Conditions for an energy difference from 2-RDM bounds: 4 electrons in 8 orbitals of the molecule [MgH][Ca][MgH] with its Mg3–H5 bond stretched to 3.00 Å

The molecule CaH₂Mg₂ (SMILES [MgH][Ca][MgH], with its heavy atoms numbered from the left), with its Mg3–H5 bond stretched from 2.10 to 3.00 Å. It lies in the xy plane. Bond lengths in Å: Ca–Mg3 2.90. We keep 4 electrons in 8 localized RHF/def2-SVP orbitals, and freeze the other 42. Filled in the mean field: 1 = σ(Ca–Mg3), 2 = σ(Mg3–H5). Empty: 3 = p(Ca), 4 = pz(Ca), 5 = p(Mg3), 6 = pz(Mg3), 7 = σ*(Ca–Mg3), 8 = σ*(Mg3–H5).

H = Σ h_pq E_pq + ½ Σ (pq|rs)(E_pq E_rs − δ_qr E_ps), where E_pq = a_p†a_q + b_p†b_q, and a and b annihilate up and down electrons. Our bounds are for this finite model, defined by these rounded integrals, with h_pq = h_qp, (pq|rs) = (qp|rs) = (rs|pq) and all others zero. Repulsion integrals under 8 were replaced by their mean field. All energies are in millihartree.
h11 = −944, h22 = −957, h33 = −503, h44 = −502, h55 = −741, h66 = −742, h77 = −518, h88 = −777, h12 = −23, h13 = −14, h15 = 13, h17 = 68, h18 = −27, h23 = 10, h28 = 48, h35 = −42, h37 = 58, h38 = 6, h46 = −41, h57 = 12, h58 = −17, h78 = 29
(11|11) = 312, (11|22) = 153, (11|33) = 175, (11|44) = 190, (11|55) = 245, (11|66) = 246, (11|77) = 233, (11|88) = 205, (22|22) = 411, (22|33) = 96, (22|44) = 99, (22|55) = 180, (22|66) = 179, (22|77) = 130, (22|88) = 331, (33|33) = 236, (33|44) = 204, (33|55) = 134, (33|66) = 133, (33|77) = 188, (33|88) = 114, (44|44) = 239, (44|55) = 139, (44|66) = 146, (44|77) = 196, (44|88) = 120, (55|55) = 269, (55|66) = 236, (55|77) = 188, (55|88) = 224, (66|66) = 265, (66|77) = 189, (66|88) = 223, (77|77) = 210, (77|88) = 162, (88|88) = 322
(13|13) = 10, (14|14) = 12, (15|15) = 40, (16|16) = 41, (17|17) = 30, (18|18) = 22, (28|28) = 98, (34|34) = 17, (37|37) = 21, (47|47) = 23, (56|56) = 16, (57|57) = 10, (58|58) = 19, (67|67) = 10, (68|68) = 18
(11|12) = −9, (11|13) = 14, (11|15) = −13, (11|17) = −34, (11|18) = −27, (11|28) = 34, (11|37) = −10, (11|38) = −8, (22|12) = 13, (22|17) = −17, (22|18) = 27, (22|23) = −10, (22|28) = −107, (22|38) = 11, (22|57) = 8, (22|78) = 15, (33|12) = −9, (33|13) = −10, (33|15) = −10, (33|17) = 15, (33|18) = −17, (33|27) = −8, (33|28) = 13, (33|37) = −10, (33|78) = −9, (44|12) = −10, (44|15) = −11, (44|17) = 17, (44|18) = −19, (44|27) = −10, (44|28) = 16, (44|78) = −10, (55|13) = 8, (55|17) = −39, (55|18) = 8, (55|28) = 33, (55|37) = −8, (66|13) = 10, (66|17) = −39, (66|18) = 8, (66|28) = 33, (77|15) = −12, (77|17) = −8, (77|18) = −16, (77|28) = 22, (77|37) = −10, (88|12) = 13, (88|17) = −30, (88|18) = 25, (88|28) = −44, (88|78) = 10
(12|18) = 10, (13|37) = 9, (14|16) = 11, (14|47) = 15, (15|25) = 8, (15|37) = 10, (15|57) = −14, (15|58) = 14, (16|26) = 8, (16|47) = 13, (16|67) = −15, (16|68) = 14, (17|28) = −8, (25|58) = 10, (26|68) = 10

Let Δ be the energy of the lowest doublet with 3 electrons less that of the lowest singlet with 4, which is an ionization energy within these orbitals. The difference of two lower bounds only estimates Δ. A rigorous window takes each lower bound against the other state's upper bound, so its width is the sum of the two gaps. Which conditions narrow it? The variational 2-RDM (two-electron reduced density matrix) lower bound, or bootstrap, is a semidefinite program. Its unknowns are the one- and two-body moments (expectation values), and it minimizes ⟨H⟩ under conditions that the true state meets. The moments that it finds, the minimizer, need not be those of any state. They can be taken real, and averaged over spin rotations and the changes of orbitals' signs that leave H unchanged. For an open shell, averaging over rotations makes the program smaller but the bound weaker. We start with the sum rules ⟨N⟩ = 4, ⟨E_pq N⟩ = 4⟨E_pq⟩ and ⟨S²⟩ = 0 for the singlet, or ⟨N⟩ = 3, ⟨E_pq N⟩ = 3⟨E_pq⟩ and ⟨S²⟩ = ¾ for the doublet, and with ⟨O†O⟩ ≥ 0 for every O that removes two electrons (the P condition), adds two (Q) or moves one (G). At each step we try further conditions, going on to larger ones, up to a limit, if none gains much. We shortlist them by their results, and from that list keep for both states the cheapest that narrows the window at least half as much as the best. Where a cost differs between the states we give the larger.

For orbital 1, say, α1 = a1†a1, β1 = b1†b1, α1′ = 1 − α1, n1 = E11, m1 = 2 − n1, q1 = n1 − 1, S1 is its spin, and z1, s1 and d1 project on zero, single and double occupation. Numbers are computed in floating point unless they are called proved. Proved bounds are rounded outwards. Unproved energies and gains can be off by 1 in their last digit, as we round them so that they add up. Working uses the printed numbers, an expectation value given without working uses the unrounded moments, and a 0 may be a small number rounded.

The upper bounds come from trial states. Their main configurations are given as the number of electrons in each orbital, with their weights rounded down.
With 4 electrons, the lowest singlet eigenvector is at −2501.742, with 22000000 90.0%, 20000002 5.1%, 21000001 0.70%, 02000200 0.67%, 02002000 0.56%, 21001000 0.54%.
With 3 electrons, the lowest doublet eigenvector is at −2293.110, with 21000000 78.2%, 20000001 10.3%, 11000001 4.2%, 12000000 2.7%, 01000200 0.97%, 11000010 0.93%.
They put Δ at 208.632.

Step 1. P, Q and G leave gaps of 3.448 and 0.565. So the difference of the two lower bounds has an error of +2.883, and the window on Δ has width 4.013.

We look at the singlet. We show a few of the moments, rounded, in units of 10⁻⁴. We mostly pick ones that differ a lot from the trial state's, or that a test below depends on.
moment | meaning | trial state | minimizer
d8 | σ*(Mg3–H5) doubly occupied | 539 | 578
m1m2 | holes in σ(Ca–Mg3) times holes in σ(Mg3–H5) | 118 | 1010
m1n8 | holes in σ(Ca–Mg3) times electrons in σ*(Mg3–H5) | 97 | 721
E81 | an electron from σ(Ca–Mg3) to σ*(Mg3–H5) | 232 | 426
E82 | an electron from σ(Mg3–H5) to σ*(Mg3–H5) | 805 | 661
E81² | a pair from σ(Ca–Mg3) to σ*(Mg3–H5) | −400 | −1025
E81m2 | an electron from σ(Ca–Mg3) to σ*(Mg3–H5), times holes in σ(Mg3–H5) | 42 | 276
Against the trial state, the minimizer changes the terms of H that move no electrons by +10.69. Among the others, it saves most on moving an electron from σ(Mg3–H5) to σ*(Mg3–H5) (−2.36), then an electron from σ(Ca–Mg3) to σ*(Mg3–H5) (−2.28), then a pair from σ(Ca–Mg3) to σ*(Mg3–H5) (−1.37).
With K = n3 + n4 + n5 + n6 + n7 + n8 electrons excited, ⟨K(K − 1)⟩/⟨K⟩ would be 1 for double excitations alone. It is 0.97 in the trial state and 1.58 in the minimizer, whose excitations come in larger bunches.

To find the numbered tests, we scan thousands of simple inequalities at the minimizer, and pick a few that it breaks, favouring short ones with a large estimated gain.

Erdahl's T2 condition is ⟨O†O + OO†⟩ ≥ 0 for any sum O of products of a creator followed by two annihilators. The three-body terms cancel.
(1) This tests the amplitude for moving an electron from σ(Mg3–H5) to σ*(Mg3–H5) with the T2 operators u = b8†a2a8, v = b1†a2a8 and w = b2†a2a8, writing (u,v) for ⟨u†v + vu†⟩.
(u,u) = ⟨α2α8β8′ + α2′α8′β8⟩ = ⟨½ n8 − d8 + ⅔ S2·S8⟩ = ½(1301) − 578 + ⅔(−53) ≈ 37
(v,v) = ⟨β1′α2α8 + β1α2′α8′⟩ = ⟨½ m2 − ¼ m1m2 + ¼ m1n8 − ¼ m2n8 + ⅓ S1·S2 + ⅓ S1·S8 + ⅓ S2·S8⟩ = ½(1772) − ¼(1010) + ¼(721) − ¼(2502) + ⅓(−18) + ⅓(−25) + ⅓(−53) ≈ 156
(w,w) = ⟨α2β2′α8 + α2′β2α8′⟩ = ⟨½ m2 − z2 + ⅔ S2·S8⟩ = ½(1772) − 630 + ⅔(−53) ≈ 221
(u,v) = ⟨b8†b1α2′ − b8†b1α8⟩ = ⟨−½ E81n8 + ⅓ E81m2 − ⅙ E82E21⟩ = −½(−17) + ⅓(276) − ⅙(119) ≈ 81
(u,w) = ⟨b8†b2α2′ − b8†b2α8⟩ = ⟨−½ E82n8 + ½ E82m2⟩ = −½(−274) + ½(−442) = −84
(v,w) = ⟨b2†b1α2′ − b2†b1α8⟩ = ⟨½ m2E21 − ⅓ E21n8 − ⅙ E81E28⟩ = ½(73) − ⅓(84) − ⅙(−102) = 25.5
For O = 3u − v + w, (O,O) = 9(37) + 156 + 221 − 6(81) + 6(−84) − 2(25.5) = −331, which is impossible. The trial state gives 80. Mixing in 331/411 ≈ 81% of the trial state would repair it, so alone it can close at most that much of the gap.

(2) This tests the amplitude for moving a pair from σ(Mg3–H5) to σ*(Mg3–H5) with the T2 operators u = E12a2, v = E18a8 and w = n8a1.
(u,u) = ⟨½ m1 + z2 − ½ m1m2⟩ = ½(694) + 630 − ½(1010) = 472
(v,v) = ⟨1 − ½ m1 − n8 + d8 + ½ m1n8⟩ = 10000 − ½(694) − 1301 + 578 + ½(721) = 9290.5
(w,w) = ⟨n8 + 2 d8⟩ = 1301 + 2(578) = 2457
(u,v) = ⟨½ E82²⟩ = ½(−4423) = −2211.5
(u,w) = 0
(v,w) = ⟨−E81²⟩ = 1025
For O = 8u + 2v − w, (O,O) = 64(472) + 4(9290.5) + 2457 + 32(−2211.5) − 16(0) − 4(1025) = −5041, which is impossible. The trial state gives 14478. So alone it can close at most 5041/19519 ≈ 26% of the gap.

We look at the doublet.
moment | meaning | trial state | minimizer
m1 | holes in σ(Ca–Mg3) | 1393 | 1498
q2 | excess electrons in σ(Mg3–H5) | −841 | −753
s2 | σ(Mg3–H5) singly occupied | 8593 | 8501
E21 | an electron from σ(Ca–Mg3) to σ(Mg3–H5) | 2063 | 2168
E82² | a pair from σ(Mg3–H5) to σ*(Mg3–H5) | −187 | −296
Against the trial state, the minimizer changes the terms of H that move no electrons by +1.08. Among the others, it saves most on moving a pair from σ(Mg3–H5) to σ*(Mg3–H5) (−1.06), then an electron from σ(Ca–Mg3) to σ(Mg3–H5) (−0.58).

T1 is like T2, but for products of three annihilators. T2′ extends T2 by letting each of its two squares add its own single annihilators, on any of the same orbitals, to O. Braces limit O to some orbitals. Three sets in braces give the orbitals for each of O's three factors. Doublet or quartet limits O to that spin. We can ask that a few orbitals have a positive reduced density matrix, with only the electron numbers and spins that the other orbitals can complete. Its higher moments are new unknowns, shared with any other condition on those orbitals.
A condition's cost is its number of Lagrange multipliers: one for an equation or inequality, and r(r + 1)/2 for each spin block with r rows, which makes 6304 for P, Q and G. Its gain is the rise in the bound when we add it and solve again.
To search for good orbitals for a type of condition, we estimate the gains of many choices for one state, solve with up to three of the most promising, and list the best for that state. Other candidates may just take the orbitals of a numbered test. In all we solve with 12 conditions, and list 8.
condition | cost | singlet's gain | doublet's gain | error | width
(2) alone | 1 | 0.066 | 0.000 | +2.817 | 3.947
(1) alone | 1 | 0.190 | 0.000 | +2.693 | 3.823
(1) with any coefficients | 6 | 0.193 | 0.000 | +2.690 | 3.820
T1 on {2,8}{2,8}{3,4,5,6,7,8} | 268 | 0.243 | 0.152 | +2.792 | 3.618
quartet T2 on {1,2,5,8} | 300 | 0.828 | 0.080 | +2.135 | 3.105
(2) for every choice of orbitals | 336 | 0.066 | 0.000 | +2.817 | 3.947
density matrix of {1,2,5,8} | 507 | 2.355 | 0.423 | +0.951 | 1.235
T2′ on {1,2,7,8}†{1,2,8}{1,2,8} | 1068 | 1.676 | 0.246 | +1.453 | 2.091
We keep the density matrix of {1,2,5,8}, and the gaps become 1.093 and 0.142.

Step 2. The singlet has the larger gap.
moment | meaning | trial state | minimizer
d6 | pz(Mg3) doubly occupied | 92 | 109
m2 | holes in σ(Mg3–H5) | 1378 | 1596
m1m2 | holes in σ(Ca–Mg3) times holes in σ(Mg3–H5) | 118 | 369
S2·S6 | spin correlation of σ(Mg3–H5) and pz(Mg3) | 0 | −27
E82 | an electron from σ(Mg3–H5) to σ*(Mg3–H5) | 805 | 736
⟨K(K − 1)⟩/⟨K⟩ is 1.13, against 0.97 in the trial state.

The negative eigenvalues of the whole T1 matrix, over spin orbitals, add up to −177 in those units, with most weight on products of the orbitals 113 (16%), 116 (15%), 115 (14%) and 117 (13%). Those of T2 add up to −2462, led by 6†13 (4%), 6†17 (3%), 1†12 (3%) and 6†16 (2%).

(3) An odd number of electrons in σ(Mg3–H5) leaves a net spin. With Y = m2 − 1 and T = S2 + 2 S4 + 2 S6, Y + 2Tz is odd, so its square is at least 1, and averaging over rotations gives 3Y² + 4T² ≥ 3.
⟨Y²⟩ = ⟨1 − m2 + 2 z2⟩ = 10000 − 1596 + 2(603) = 9610
⟨T²⟩ = ⟨¾ s2 + 3 s4 + 3 s6 + 4 S2·S4 + 4 S2·S6 + 8 S4·S6⟩ = ¾(390) + 3(33) + 3(41) + 4(−4) + 4(−27) + 8(−21) = 222.5
⟨3Y² + 4T² − 3⟩ = 3(9610) + 4(222.5) − 30000 = −280, which is impossible. The trial state gives 0.6.

(4) The spin of pz(Mg3) can't pair fully with σ(Mg3–H5) and pz(Ca) at once. They have spin j ≤ 1, and its product with a spin ½ is at least −(j + 1)/2. So S6·(S2 + S4) ≥ −s6.
⟨s6 + S2·S6 + S4·S6⟩ = 41 + (−27) + (−21) = −7, which is impossible. The trial state gives 6.5. So alone it can close at most 7/13.5 ≈ 52% of the gap.

We solve with 12 conditions, and list 8.
condition | cost | singlet's gain | doublet's gain | error | width
(3) alone | 1 | 0.043 | 0.000 | +0.908 | 1.192
(4) alone | 1 | 0.007 | 0.000 | +0.944 | 1.228
(4) for every choice of orbitals | 168 | 0.007 | 0.000 | +0.944 | 1.228
(3) for every choice of orbitals | 168 | 0.043 | 0.000 | +0.908 | 1.192
T1 on {2,5,7,8} | 220 | 0.006 | 0.000 | +0.945 | 1.229
quartet T2 on {1,5,7,8}†{1,7,8}{2,7,8} | 300 | 0.077 | 0.001 | +0.875 | 1.157
density matrix of {1,2,7,8} | 507 | 0.420 | 0.033 | +0.564 | 0.782
T1 on {2,8}{3,5,7,8}{1,2,3,5,8} | 1171 | 0.058 | 0.019 | +0.912 | 1.158
We keep the density matrix of {1,2,7,8}, and the gaps become 0.673 and 0.109.

Step 3. The singlet has the larger gap.
moment | meaning | trial state | minimizer
d6 | pz(Mg3) doubly occupied | 92 | 105
m2 | holes in σ(Mg3–H5) | 1378 | 1562
m1m2 | holes in σ(Ca–Mg3) times holes in σ(Mg3–H5) | 118 | 321
S2·S6 | spin correlation of σ(Mg3–H5) and pz(Mg3) | 0 | −20
E82 | an electron from σ(Mg3–H5) to σ*(Mg3–H5) | 805 | 752

(5) An odd number of electrons in σ(Mg3–H5) and pz(Ca) leaves a net spin. With Y = m2 + n4 − 1 and T = S2 + S4 + 2 S6, Y + 2Tz is odd, so 3Y² + 4T² ≥ 3.
⟨Y²⟩ = ⟨1 − m2 − n4 + 2 z2 + 2 d4 + 2 m2n4⟩ = 10000 − 1562 − 45 + 2(598) + 2(7) + 2(27) = 9657
⟨T²⟩ = ⟨¾ s2 + ¾ s4 + 3 s6 + 2 S2·S4 + 4 S2·S6 + 4 S4·S6⟩ = ¾(366) + ¾(31) + 3(36) + 2(−3) + 4(−20) + 4(−22) ≈ 232
⟨3Y² + 4T² − 3⟩ = 3(9657) + 4(232) − 30000 = −101, which is impossible. The trial state gives 37. So alone it can close at most 101/138 ≈ 73% of the gap.

(6) W = 3 S4·S6 + 2 S2·S6 vanishes unless pz(Mg3) has an unpaired electron. If only orbital 4 has one too, W ≥ −9/4, and if only 2 has, W ≥ −3/2. If both have, W is 5/4 in the quartet and −5/4 ± ½√7 in the doublets. So, rounding down, W ≥ −(21/8) s6.
⟨(21/8) s6 + 3 S4·S6 + 2 S2·S6⟩ = (21/8)(36) + 3(−22) + 2(−20) = −11.5, which is impossible. The trial state gives 9.8. So alone it can close at most 11.5/21.3 ≈ 54% of the gap.

We solve with 17 conditions, and list 10.
condition | cost | singlet's gain | doublet's gain | error | width
(5) alone | 1 | 0.007 | 0.000 | +0.557 | 0.775
(6) alone | 1 | 0.004 | 0.000 | +0.560 | 0.778
density matrix of {2,4,6} | 91 | 0.061 | 0.003 | +0.506 | 0.718
quartet T2 on {3,4,5,6}†{2,6,8}{5,6,8} | 300 | 0.038 | 0.000 | +0.526 | 0.744
T2′ on {4,6}†{1,2}{4,6} | 336 | 0.066 | 0.002 | +0.500 | 0.714
density matrix of {1,2,4,6} | 507 | 0.207 | 0.014 | +0.371 | 0.561
T1 on {2,3,5,7,8} | 875 | 0.032 | 0.023 | +0.555 | 0.727
T2 on {1,3,4,5,6,7,8}†{2}{3,4,5,6} | 2002 | 0.114 | 0.002 | +0.452 | 0.666
T1 on {1,2,3,5,7,8} | 2695 | 0.059 | 0.037 | +0.542 | 0.686
T2′ on {1,2,4,6} | 2928 | 0.068 | 0.002 | +0.498 | 0.712
We keep the density matrix of {1,2,4,6}, and the gaps become 0.466 and 0.095.

Step 4. The singlet has the larger gap.
moment | meaning | trial state | minimizer
m2 | holes in σ(Mg3–H5) | 1378 | 1484
n3 | electrons in p(Ca) | 63 | 105
m1m2 | holes in σ(Ca–Mg3) times holes in σ(Mg3–H5) | 118 | 219
E53 | an electron from p(Ca) to p(Mg3) | 83 | 116
E82 | an electron from σ(Mg3–H5) to σ*(Mg3–H5) | 805 | 782

We solve with 11 conditions, and list 7.
condition | cost | singlet's gain | doublet's gain | error | width
density matrices of {3,4,6}, {4,5,6} and {4,6,7} | 273 | 0.002 | 0.000 | +0.369 | 0.559
density matrix of {1,2,3,8} | 507 | 0.132 | 0.051 | +0.290 | 0.378
T1 on {1,2,3,5,7,8} | 2695 | 0.045 | 0.037 | +0.363 | 0.479
T2′ on {3,5,7,8}†{2,8}{3,5,7,8} | 2891 | 0.016 | 0.001 | +0.356 | 0.544
T2′ on {2,5,7,8} | 2928 | 0.010 | 0.000 | +0.361 | 0.551
quartet T2 on {1,2,3,5,7,8} | 4095 | 0.185 | 0.010 | +0.196 | 0.366
T1 on {1,2,3,5,6,7,8} | 6958 | 0.070 | 0.040 | +0.341 | 0.451
We keep the density matrix of {1,2,3,8}, and the gaps become 0.334 and 0.044.

For comparison, P, Q and G would leave 2.004 and 0.228 with all of T1 at a cost of 15792, or 0.025 and 0.001 with all of T2′ at a cost of 164856.

For the member of the multiplet with Sz = S, which S₊ annihilates, instead of the average over rotations, P, Q and G alone would cost 18200 and leave an energy gap of 0.000 for the doublet.

For the conditions that we kept, the Lagrange multipliers write H as a constant plus terms with nonnegative expectation values (a sum-of-squares certificate, too long to print). Rounding them and the trial states, checking in exact arithmetic and rounding the result outwards proves −2502.077 ≤ E(singlet) ≤ −2501.742 and −2293.155 ≤ E(doublet) ≤ −2293.110.
So 208.587 ≤ Δ ≤ 208.967.